Is the CCSD density matrix that of any state? The H₈²⁺ antiprism at 1 Å, (6e, 8o)

The 8 protons form a square antiprism, whose edges all have the length 1 Å. H is the Coulomb Hamiltonian of 6 electrons in the 8 natural orbitals of a ¹A₁ CASSCF/cc-pVDZ solution. This finite model is defined by its integrals in double precision, and its lower bounds say nothing about the continuum.

Orbitals (C2v labels; main atomic weights):
1 (a₁): σ
2 (b₁): σ; H1/H2/H3/H4 1s 48%, H6/H8 1s 48%
3 (b₂): σ; H1/H2/H3/H4 1s 48%, H5/H7 1s 48%
4 (a₁): mixed; H 1s 94%
5 (b₁): σ*; H1/H2/H3/H4 1s 47%, H6/H8 1s 48%
6 (b₂): σ*; H1/H2/H3/H4 1s 47%, H5/H7 1s 48%
7 (a₁), 8 (a₂): σ*

The determinant Φ with occupations |22200000⟩ lies at −2.9517 hartree. E is H's lowest singlet eigenvalue, in millihartree (mEh) from there, and −E will be called the correlation energy. Which positivity conditions do the CCSD moments break, and does that take the CCSD energy below E?

Energy bounds are rounded outwards (lower ones down, upper ones up), and the Hartree–Fock, MP2, CCSD and CCSD(T) energies towards E. The bounds' gaps, and the percentages that follow, come from the printed numbers.

⟨H⟩ is linear in the one- and two-electron density matrices (the moments), so its minimum under conditions that every state obeys is a lower bound, here certified in interval arithmetic. The minimizing moments are called the optimum. With annihilators a, occupations n = a†a and their total N, ⟨B†B⟩ ≥ 0 for any linear combination B of monomials aa (D), a†a† (Q) or a†a (G). For aaa (T1) or a†aa (T2), the three-electron terms cancel in ⟨B†B + BB†⟩ ≥ 0. The moments are spin-invariant, and obey the sum rules ⟨X(N − 6)⟩ = ⟨XS_z⟩ = 0 for X = 1 or a†a.

Full CI (318 ¹A₁ functions) gives a state Ψ with the leading weights |22200000⟩ 0.920, |22020000⟩ 0.013, |20220000⟩ 0.013, |11211000⟩ 0.0099, |12110100⟩ 0.0099, |21100011⟩ 0.0060. Ψ proves E ≤ −107.743 and is numerically exact, so a lower bound's gap to that is its own slack. MP2, CCSD (iterated from the CISD amplitudes) and CCSD(T) are floating-point values for the same H, on the restricted Hartree–Fock solution that Φ relaxes to. Its HOMO–LUMO gap is 0.57 hartree. In mEh from Φ, it lies at 0.000, MP2 at −77.238, CCSD at −106.699 and CCSD(T) at −107.320.

The CCSD moments are symmetrized matrix elements between its left (Λ) and right states. They obey the sum rules and give its energy, but since the two states differ, squares need not be positive. Like the optima, they are uncertified. In this selection, n with no arrow counts both spins, and S is an orbital's spin.
rounded mean of | Ψ | CCSD | DQG+T1+T2 | DQG
n₁ | 1.969 | 1.969 | 1.968 | 1.962
n₂, n₃ | 1.933 | 1.937 | 1.931 | 1.902
n₄ | 0.084 | 0.079 | 0.088 | 0.134
n₅, n₆ | 0.022 | 0.021 | 0.022 | 0.026
n₇, n₈ | 0.019 | 0.018 | 0.019 | 0.024
a†₄↑a†₄↓a₂↓a₂↑ | −0.110 | −0.106 | −0.113 | −0.138
a†₅↑a†₅↓a₂↓a₂↑ | −0.054 | −0.054 | −0.054 | −0.058
a†₄↑a†₄↓a₁↓a₁↑ | −0.053 | −0.054 | −0.053 | −0.028
S₁·S₂ | −0.007 | −0.007 | −0.007 | −0.009
S₄·S₅ | −0.007 | −0.007 | −0.007 | −0.010

An eigenvalue is the least value of a condition's mean square over B with coefficients of norm 1. For the CCSD moments:
condition | eigenvalue | its operator B
D | −0.00015 | 0.50 a₇↓a₇↑ + 0.50 a₈↓a₈↑ + 0.47 a₅↓a₅↑ + 0.47 a₆↓a₆↑ − 0.25 a₄↓a₄↑ + …
Q | −0.00005 | 0.99 a†₁↑a†₁↓ + …
G | −0.00004 | 0.65 a†₂↑a₆↓ − 0.65 a†₃↑a₅↓ + 0.39 a†₁↑a₈↓ + …
T1 | above −10⁻⁵ | –
T2 | −0.00004 | 0.35 n₅↑a₂↑ + 0.32 n₇↑a₂↑ + 0.32 n₈↑a₂↑ + 0.23 a†₅↓a₅↑a₂↓ − 0.22 a†₁↓a₂↓a₁↑ + …

CCSD violates D, for example on orbitals 1, 2 [σ] and 5 [σ*]. Take B₁ = a₁↓a₁↑, B₂ = a₂↓a₂↑ and B₃ = a₅↓a₅↑.
rounded mean of | Ψ | CCSD
B₁†B₁ = n₁↑n₁↓ | 0.97346 | 0.97353
B₂†B₂ = n₂↑n₂↓ | 0.95496 | 0.95672
B₃†B₃ = n₅↑n₅↓ | 0.00361 | 0.00345
B₁†B₂ = a†₁↑a†₁↓a₂↓a₂↑ | 0.00853 | 0.00862
B₁†B₃ = a†₁↑a†₁↓a₅↓a₅↑ | −0.02198 | −0.02212
B₂†B₃ = a†₂↑a†₂↓a₅↓a₅↑ | −0.05390 | −0.05373
For B = B₁ + 3B₂ + 51B₃, the last column gives ⟨B†B⟩ = 0.97353 + 9×0.95672 + 2601×0.00345 + 6×0.00862 − 102×0.02212 − 306×0.05373 = −0.08844, against 0.27353 in Ψ.

CCSD violates Q, for example on orbitals 1, 2 [σ], 4 [mixed] and 5 [σ*]. Take B₁ = a†₄↑a†₅↑ and B₂ = a†₁↑a†₂↑.
rounded mean of | Ψ | CCSD
B₁†B₁ = (1−n₄↑)(1−n₅↑) = 1 − n₄↑ − n₅↑ + n₄↑n₅↑ | 0.947901 | 0.949977
B₂†B₂ = (1−n₁↑)(1−n₂↑) = 1 − n₁↑ − n₂↑ + n₁↑n₂↑ | 0.000724 | 0.000293
B₁†B₂ = a₅↑a₄↑a†₁↑a†₂↑ = a†₁↑a†₂↑a₅↑a₄↑ | −0.017290 | −0.016776
In the last column the cross term's size exceeds the Cauchy–Schwarz limit √(0.949977×0.000293) = 0.016684. For B = B₁ + 54B₂, ⟨B†B⟩ = 0.949977 + 2916×0.000293 − 108×0.016776 = −0.007443, against 1.191765 in Ψ.

CCSD violates G, for example on orbitals 1, 2 [σ], 4 [mixed] and 5 [σ*]. Take B₁ = a†₄↑a₂↓, B₂ = a†₂↑a₄↓ and B₃ = a†₁↑a₅↓.
rounded mean of | Ψ | CCSD
B₁†B₁ = n₂↓(1−n₄↑) = n₂↓ − n₂↓n₄↑ | 0.942908 | 0.945086
B₂†B₂ = (1−n₂↑)n₄↓ = n₄↓ − n₂↑n₄↓ | 0.018048 | 0.016416
B₃†B₃ = (1−n₁↑)n₅↓ = n₅↓ − n₁↑n₅↓ | 0.004135 | 0.003932
B₁†B₂ = a†₂↓a₄↑a†₂↑a₄↓ = −a†₂↑a†₂↓a₄↓a₄↑ | 0.109869 | 0.105607
B₁†B₃ = a†₂↓a₄↑a†₁↑a₅↓ = −a†₁↑a†₂↓a₅↓a₄↑ | 0.055806 | 0.055382
B₂†B₃ = a†₄↓a₂↑a†₁↑a₅↓ = −a†₁↑a†₄↓a₅↓a₂↑ | 0.008146 | 0.007986
For B = B₁ + 21B₂ − 55B₃, the last column gives ⟨B†B⟩ = 0.945086 + 441×0.016416 + 3025×0.003932 + 42×0.105607 − 110×0.055382 − 2310×0.007986 = −0.025344, against 1.069029 in Ψ.

The lower bounds L are:
conditions | L | gap over −E | seconds
DQ | −480.830 | 346% | 0.08
DQG | −129.149 | 20% | 0.1
DQG+T1 | −121.180 | 12% | 0.3
DQG+T1+T2 | −108.584 | 0.78% | 1.8
Each comes with an identity ⟨H⟩ − L = a sum of squares, which holds for any moments that obey the sum rules. Split by condition, the certificates found give, in mEh:
certificate | moments | D | Q | G | T1 | T2 | rounding | ⟨H⟩ − L
DQ | Ψ | 237.458 | 135.627 | – | – | – | 0.002 | 373.087
DQ | CCSD | 239.159 | 134.972 | – | – | – | 0.000 | 374.131
DQG | Ψ | 7.312 | 1.214 | 12.879 | – | – | 0.001 | 21.406
DQG | CCSD | 7.480 | 1.273 | 13.697 | – | – | 0.000 | 22.450
DQG+T1 | Ψ | 4.065 | 0.383 | 3.142 | 5.846 | – | 0.001 | 13.437
DQG+T1 | CCSD | 4.265 | 0.428 | 4.060 | 5.728 | – | 0.000 | 14.481
DQG+T1+T2 | Ψ | 0.021 | 0.046 | 0.146 | 0.000 | 0.626 | 0.002 | 0.841
DQG+T1+T2 | CCSD | 0.033 | 0.081 | 0.380 | 0.000 | 1.391 | 0.000 | 1.885

CCSD is at least 1.044 mEh above E (about 0.97% of −E), although no state has its moments. CCSD(T) is at least 0.423 mEh above E (about 0.39% of −E). MP2 is at least 30.505 mEh above E (about 28% of −E).